Consistent marginals for the Kitaev–Heisenberg chain

Each cell n ∈ ℤ has two spins ½, with Pauli matrices (Xₙ, Yₙ, Zₙ) and (X′ₙ, Y′ₙ, Z′ₙ), and

H = Σₙ [1.5 (XₙX′ₙ + Y′ₙYₙ₊₁) + 0.5 (YₙY′ₙ + ZₙZ′ₙ + X′ₙXₙ₊₁ + Z′ₙZₙ₊₁)].

Bound the ground-state energy per cell, e, by requiring a cluster's density matrix to look translation invariant.

Gaps and percentages come from the printed, rounded numbers, unless stated otherwise.

On the consecutive sites 1, 1′, 2, 2′, 3 (written 1…3), sharing each term equally among its copies gives

K = (3/4) (X₁X′₁ + X₂X′₂ + Y′₁Y₂ + Y′₂Y₃) + (1/4) (Y₁Y′₁ + Y₂Y′₂ + Z₁Z′₁ + Z₂Z′₂ + X′₁X₂ + X′₂X₃ + Z′₁Z₂ + Z′₂Z₃),

whose translates add up to H. The sectors of K begin at −3.2534 for even parity of the number of steps down from all spins up and −3.2534 for odd. So e ≥ −3.2534 (bounds are verified and rounded outwards). Averaged over translations, the true state has the same reduced density matrix (marginal) on sites 1, 1′, 2 and on 2, 2′, 3, and minimizing ⟨K⟩ under that condition raises the bound to −3.1574. To see what matters, each row below requires one more operator to have the same mean on all its copies in the cluster. Each was picked for its gain and simplicity, from up to 13 tried at that step. Any last rows that gained almost nothing are left out.

operator | copies' means in the previous optimal density matrix | e ≥ | part of the full gain so far | lost if only this row is dropped (from unrounded values)
XₙX′ₙ | −0.79, −0.55 | −3.1983 | 57% | 14%
X′ₙXₙ₊₁ | −0.58, −0.79 | −3.1764 | 80% | 5%
Y′ₙYₙ₊₁ | −0.629, −0.708 | −3.1645 | 93% | 14%
YₙY′ₙ | −0.705, −0.630 | −3.1594 | 98% | 5%

The multipliers of these conditions add terms that cancel between translates. Rounded, they give the certificate

K′ = 0.5 X₁X′₁ + X₂X′₂ + Y′₁Y₂ + 0.5 Y′₂Y₃ + 0.1 Y₁Y′₁ + 0.4 Y₂Y′₂ + 0.25 Z₁Z′₁ + 0.25 Z₂Z′₂ + 0.4 X′₁X₂ + 0.1 X′₂X₃ + 0.25 Z′₁Z₂ + 0.25 Z′₂Z₃.

The sectors of K′ begin at −3.160602 for even parity and −3.160602 for odd. So e ≥ −3.16061. The last row's −3.1594 uses the multipliers before rounding, and the full −3.1574 uses all the conditions, in separate certificates.

Matrix-product states of bond dimension χ give e ≤ −2.921 (χ = 2), −2.989 (χ = 4), −2.999 (χ = 8) and −3.000 (χ = 16 to 32). The best product state found has −2.000, so the correlation energy is about 1.000. The table's three lower bounds impose no condition, equal means for the terms of H, and equal marginals. The gap from the third to −3.000 is given relative to the correlation energy.

best cluster tried of each length | states | no condition | terms of H | marginals | gap | time
1, 1′, 2 | 8 | −3.373 | −3.373 | −3.373 | 37% | 0.5 s
1…2′ | 16 | −3.373 | −3.373 | −3.373 | 37% | 0.03 s
1…3 | 32 | −3.2534 | −3.159 | −3.1574 | 16% | 0.04 s
1…3′ | 64 | −3.225 | −3.158 | −3.1574 | 16% | 0.05 s
1…4 | 128 | −3.193 | −3.088 | −3.088 | 8.8% | 0.1 s
1…4′ | 256 | −3.165 | −3.088 | −3.088 | 8.8% | 0.8 s

Hence −3.088 ≤ e ≤ −3.000. The lower bound comes from the marginals on sites 1…4, by a separate certificate that is not printed. On sites 1…4′, operators outside H add nothing to the digits of −3.088.

uncertified mean | optimum on 5 spins | on 8 | trial state
XₙX′ₙ | −0.655 | −0.642 | −0.627
Y′ₙYₙ₊₁ | −0.655 | −0.642 | −0.624
YₙY′ₙ | −0.655 | −0.642 | −0.624
ZₙZ′ₙ | −0.536 | −0.520 | −0.502
X′ₙXₙ₊₁ | −0.655 | −0.642 | −0.623
Z′ₙZₙ₊₁ | −0.536 | −0.520 | −0.500

The optimum has entropy 1.00 bits on sites 1…3 but 1.38 on 1, 1′, 2, a drop that no translation-invariant state can have. On 1…4′ the drop is 1.3 bits.

With coefficient g on O = ZₙZ′ₙ + Z′ₙZₙ₊₁, equal marginals within sites 1…4 and freshly optimized trial states with χ ≤ 16 give:

g | e ≥ | e ≤ | product state | gap | ⟨O⟩ at the optimum | in the trial state
0.25 | −2.839 | −2.761 | −2.000 | 10% | −0.949 | −0.910
0.5 | −3.088 | −3.000 | −2.000 | 8.8% | −1.040 | −1.002
0.75 | −3.359 | −3.262 | −2.000 | 7.7% | −1.129 | −1.092
1 | −3.652 | −3.546 | −2.000 | 6.9% | −1.217 | −1.182
1.5 | −4.304 | −4.188 | −3.000 | 9.8% | −1.391 | −1.394